A pseudospin-9/2 Bose gas with collision energies 3, 0, 8, 0, 5: bounds for all particle numbers

N bosons share the 10 states of a pseudospin f = 9/2, such as the lowest Landau level of a sphere with 9 vortices. With n_F the number of pairs of total spin F = 1, 3, 5, 7, 9,
H = 3 n₁ + 8 n₅ + 5 n₉.
Bound the ground-state energy E_N for every N, and the energy per pair e = lim 2E_N/N².

Bounds are rounded outwards (lower ones down, upper ones up), and the certificate's constant down. Gaps and percentages come from the printed numbers.

The energy per pair is linear in the fractions x_F of pairs with each F, and any condensate bounds it from above. In one Zeeman state the x_F are squared Clebsch–Gordan coefficients, and the energies are about 5 for |9/2⟩, 2.647 for |7/2⟩, 4.702 for |5/2⟩, 3.336 for |3/2⟩ and 3.499 for |1/2⟩. The lowest has x = (0, 0, 0, 8/17, 9/17). Among all superpositions of two Zeeman states, the following have the two lowest interior minima. The state √p |7/2⟩ + √(1 − p) |−3/2⟩ has (45/17) p² + (2212/663) (1 − p)² + (587/663) p(1 − p), which is at most 1.694 at p = 0.568. The state √p |7/2⟩ + √(1 − p) |−1/2⟩ has (45/17) p² + (8507/2431) (1 − p)² + (146/51) p(1 − p), which is at most 2.197 at p = 0.63. Varying all 10 amplitudes gives e ≤ 1.667, with x ≈ (0.004, 0.280, 0.065, 0.424, 0.227).

For k = 1, …, 9, the rank-k multipole's square, N + 2 Σ R_k(F) n_F with the 6j symbol R_k(F) = 10{9/2 9/2 F; 9/2 9/2 k}, isn't negative. So G_k = Σ R_k(F) x_F ≥ −1/(N − 1), which tends to 0. Minimizing over the x_F under such conditions bounds e from below. Start from e ≥ 0 at x₃ = 1, and each time impose the violated one that gains most. Bounds come from the unrounded minima.
1. G₁ = (−95 x₁ − 75 x₃ − 39 x₅ + 13 x₇ + 81 x₉)/99 is −25/33 there. Imposing G₁ ≥ 0 gains nothing, but moves the minimum to x₃ = 13/88 and x₇ = 75/88.
2. G₃ = (−4550 x₁ + 555 x₃ + 2709 x₅ − 1568 x₇ + 1764 x₉)/6006 is −0.209 there. Imposing G₃ ≥ 0 gives e ≥ 1.261, at x₃ = 49/143, x₇ = 303/748 and x₉ = 223/884. In its place, G₂ (which was −0.36) would give 1.080.
3. G₇ = (5746 x₁ − 11424 x₃ + 19176 x₅ + 4603 x₇ + 81 x₉)/43758 is −0.0464 there. Imposing G₇ ≥ 0 gives e ≥ 1.554, at x₃ ≈ 0.280, x₅ ≈ 0.059, x₇ ≈ 0.445 and x₉ ≈ 0.216. In its place, G₄ (which was −0.0023) would give 1.274.
4. G₂ = (58 x₁ + 23 x₃ − 19 x₅ − 32 x₇ + 36 x₉)/66 is −0.017 there. Imposing G₂ ≥ 0 gives e ≥ 1.616, at x₁ ≈ 0.007, x₃ ≈ 0.278, x₅ ≈ 0.059, x₇ ≈ 0.431 and x₉ ≈ 0.225.
All 9 now hold. As Σ x_F = 1,
3 x₁ + 8 x₅ + 5 x₉ ≥ 1.6166 + 0.07278 G₁ + 4.466 G₃ + 12.43 G₇ + 3.646 G₂,
so for every N, 1.6166 N(N − 1) − 20.61478 N ≤ 2E_N ≤ 1.667 N(N − 1). This certificate is rounded.

Unrounded, the best condensate has, for k ≤ 8, G₁ ≈ 0, G₂ ≈ 0.00016, G₃ ≈ 0.0080, G₄ ≈ 0.026, G₅ ≈ 0.29, G₆ ≈ 0.081, G₇ ≈ 0.0010, G₈ ≈ 0.16. With its energy rounded up to 1.667, the excess of 0.0504 over 1.6166 comes from the certificate's terms (multiplier times value in the unrounded state), led by 4.466·0.00804 for G₃ (71%) and 12.43·0.00104 for G₇ (26%). The other 3% is rounding and smaller terms.

Any q of the bosons have at least the q-particle ground energy, so that energy per pair also bounds e. It can be taken for the plain H, or after subtracting the best multiples of the G_k.
q | levels | e ≥, plain | e ≥, with G_k | gap | time
2 | 5 | 0.000 | 1.616 | 2.8% | 1 ms
3 | 15 | 0.465 | 1.616 | 2.8% | 60 ms
4 | 43 | 0.757 | 1.616 | 2.8% | 0.1 s
6 | 227 | 1.030 | 1.616 | 2.8% | 0.2 s
8 | 910 | 1.109 | 1.616 | 2.8% | 1 s
Gaps are shares of 192/55 − 1.667, the gain over the mean pair energy. So 1.616 ≤ e ≤ 1.667. With the energy capped at that upper bound, the linear program proves that the optimal condensate has x₁ ≤ 0.014 and a spin per boson, √(24.75 G₁), of at most 1.70.

At finite N, the bounds on E_N are:
N | ≥ (same certificate) | ≥ (linear program at this N) | ≤ (diagonalization) | ≤ (condensate)
5 | −35.4 | 0.0 | 9.3 | 16.7
6 | −37.6 | 0.0 | 15.5 | 25.1
8 | −37.2 | 7.1 | 31.1 | 46.7
9 | −34.6 | 12.8 | 44.1 | 60.1
12 | −17.0 | 36.5 | 89.4 | 110.1